Three lower bounds compared for a sum of exponentials

(a) A particle in three dimensions has H = −∇² + V with V = −20e^(−r) + 6e^(−2r) (ħ²/2m = 1). E₀ is its lowest energy. Bound E₀ by a solvable potential, by a factorization and by Temple's inequality.
(b) As in (a), with V = −20e^(−r) + 16e^(−2r).

Bounds are rounded outwards (lower ones down, upper ones up), and energy variances are rounded up. Gaps, percentages and ratios of misses come from the rounded numbers as printed.

(a) The ground state has no node, so work among s states. On u = rψ, with u(0) = 0, H acts as −u″ + Vu. Put z = 1 − e^(−r) ∈ (0, 1), so that z′ = 1 − z and V = −14 + 8z + 6z².

The Hulthén potential V₀ = −3/z has levels eₙ = −(3 + (n + 1)²)²/(2n + 2)² while (n + 1)² < 3, and a continuum from −3. Since
  z(V − V₀ + 13/5) = 3 − 57z/5 + 8z² + 6z³ = 6z(z − 1/2)² + 14(z − 129/280)² + 159/5600 ≥ 0
min–max gives E₀ ≥ −4 − 13/5 = −33/5.

For real W(r), integrating ‖u′ + Wu‖² by parts gives H = A†A + U, with A = d/dr + W and U = V + W′ − W² (it is enough to treat u that vanish near r = 0). As A†A ≥ 0, E₀ ≥ inf U, and a number lies under U if the difference can be written with no negative term. With W = a/z + bz, U = −(a² + a)/z² + a/z − 2ab + b − 14 + (8 − b)z + (6 − b²)z², and inf U is largest near a = −0.774 and b = 3.13. For W = 25z/8 − 3/(4z),
  W′ = 3/(4z²) − 3/(4z) + 25/8 − 25z/8 and W² = 9/(16z²) − 75/16 + 625z²/64
  U = 3/(16z²) − 3/(4z) − 99/16 + 39z/8 − 241z²/64
  z²(U + 91/16) = 3/16 − 3z/4 − z²/2 + 39z³/8 − 241z⁴/64 = (z − 1/3)²[(1 − z)(269/192 + 241z/64) + 3/32] + (37/1728 − 7z/432) ≥ 0
so E₀ ≥ −91/16 > −5.688.

Let E₁ be the bottom of the rest of the spectrum in this sector. The Hulthén potential V₀ = −7/z has levels eₙ = −(7 + (n + 1)²)²/(2n + 2)² while (n + 1)² < 7, and a continuum from −7. Since
  z(V − V₀ − 13/3) = 7 − 55z/3 + 8z² + 6z³ = (z − 2/3)²(63/4 + 6z) + z²/4 ≥ 0
min–max gives E₁ ≥ −121/16 + 13/3 = −155/48 > −10/3. If E₁ ≥ ρ, then (H − E₀)(H − ρ) ≥ 0, so a state of mean energy η < ρ and variance σ² gives Temple's bounds η − σ²/(ρ − η) ≤ E₀ ≤ η.

For u = (1 + 2z)φ with φ = z e^(−3r/2), (H + 5)u = (35/4 − 69z/2 + 22z² + 12z³)φ. Averaging over the normalized φ², ⟨zⁿ⁺¹⟩/⟨zⁿ⟩ = (n + 3)/(n + 6), so ⟨z⟩ = 1/2, ⟨z²⟩ = 2/7, ⟨z³⟩ = 5/28, ⟨z⁴⟩ = 5/42, ⟨z⁵⟩ = 1/12 and ⟨z⁶⟩ = 2/33. Then
  ‖u‖² = ⟨1 + 4z + 4z²⟩ = 1 + 2 + 8/7 = 29/7
  (u, (H + 5)u) = ⟨35/4 − 17z − 47z² + 56z³ + 24z⁴⟩ = 35/4 − 17/2 − 94/7 + 10 + 20/7 = −9/28
  ‖(H + 5)u‖² = ⟨1225/16 − 2415z/4 + 6301z²/4 − 1308z³ − 344z⁴ + 528z⁵ + 144z⁶⟩ = 1225/16 − 2415/8 + 6301/14 − 1635/7 − 860/21 + 44 + 96/11 = 10949/3696
so η = −5 + (−9/28)/(29/7) = −589/116 and σ² = (10949/3696)/(29/7) − (9/116)² < 0.71. Thus E₀ ≥ −589/116 − 0.71/(−10/3 + 589/116) > −5.485.

So −5.485 ≤ E₀ ≤ −5.077, a gap of 7.9% of the binding energy. Numerically (uncertified) E₀ ≈ −5.1356. On the same scale the lower bounds −6.600, −5.688 and −5.485 miss it by 29%, 11% and 6.8%, and the upper by 1.1%. Here Temple's inequality comes 0.5524/0.3494 ≈ 1.6 times closer than the factorization.

(b) Put z = 1 − e^(−r) ∈ (0, 1), so that z′ = 1 − z and V = −4 − 12z + 16z².

The Hulthén potential V₀ = −3/z has levels eₙ = −(3 + (n + 1)²)²/(2n + 2)² while (n + 1)² < 3, and a continuum from −3. Since
  z(V − V₀ + 1/2) = 3 − 7z/2 − 12z² + 16z³ = 16z(z − 5/8)² + 8(z − 39/64)² + 15/512 ≥ 0
min–max gives E₀ ≥ −4 − 1/2 = −9/2.

With W = a/z + bz, U = −(a² + a)/z² + a/z − 2ab + b − 4 − (b + 12)z + (16 − b²)z², and inf U is largest near a = −0.957 and b = 2.55. For W = 5z/2 − 15/(16z),
  W′ = 15/(16z²) − 15/(16z) + 5/2 − 5z/2 and W² = 225/(256z²) − 75/16 + 25z²/4
  U = 15/(256z²) − 15/(16z) + 51/16 − 29z/2 + 39z²/4
  z²(U + 55/16) = 15/256 − 15z/16 + 53z²/8 − 29z³/2 + 39z⁴/4 = (39/4)(z² − 29z/39 + 1/16)² + (1/84)(z − 21/16)² + 29z²/8736 ≥ 0
so E₀ ≥ −55/16 > −3.438.

The Hulthén potential V₀ = −7/z has levels eₙ = −(7 + (n + 1)²)²/(2n + 2)² while (n + 1)² < 7, and a continuum from −7. Since
  z(V − V₀ − 21/4) = 7 − 37z/4 − 12z² + 16z³ = (z − 3/4)²(12 + 16z) + (1/4)(1 − z) ≥ 0
min–max gives E₁ ≥ −121/16 + 21/4 = −37/16 > −7/3.

For u = (1 + 2z)φ with φ = z e^(−r), (H + 3)u = (−1/z + 15 − 32z − 8z² + 32z³)φ. Averaging over the normalized φ², ⟨zⁿ⁺¹⟩/⟨zⁿ⟩ = (n + 3)/(n + 5), so ⟨1/z²⟩ = 6, ⟨1/z⟩ = 2, ⟨z⟩ = 3/5, ⟨z²⟩ = 2/5, ⟨z³⟩ = 2/7, ⟨z⁴⟩ = 3/14, ⟨z⁵⟩ = 1/6 and ⟨z⁶⟩ = 2/15. Then
  ‖u‖² = ⟨1 + 4z + 4z²⟩ = 1 + 12/5 + 8/5 = 5
  (u, (H + 3)u) = ⟨−1/z + 13 − 2z − 72z² + 16z³ + 64z⁴⟩ = −2 + 13 − 6/5 − 144/5 + 32/7 + 96/7 = −5/7
  ‖(H + 3)u‖² = ⟨1/z² − 30/z + 289 − 944z + 720z² + 1472z³ − 1984z⁴ − 512z⁵ + 1024z⁶⟩ = 6 − 60 + 289 − 2832/5 + 288 + 2944/7 − 2976/7 − 256/3 + 2048/15 = 113/35
so η = −3 + (−5/7)/5 = −22/7 and σ² = (113/35)/5 − (1/7)² = 766/1225. Thus E₀ ≥ −22/7 − (766/1225)/(−7/3 + 22/7) = −1664/425 > −3.916.

So −3.438 ≤ E₀ ≤ −3.142, a gap of 9.8% of the zero-point energy (3.02). Numerically (uncertified) E₀ ≈ −3.2345. On the same scale the lower bounds −4.500, −3.438 and −3.916 miss it by 42%, 6.7% and 23%, and the upper by 3.1%. Here the factorization comes 0.6815/0.2035 ≈ 3.3 times closer than Temple's inequality.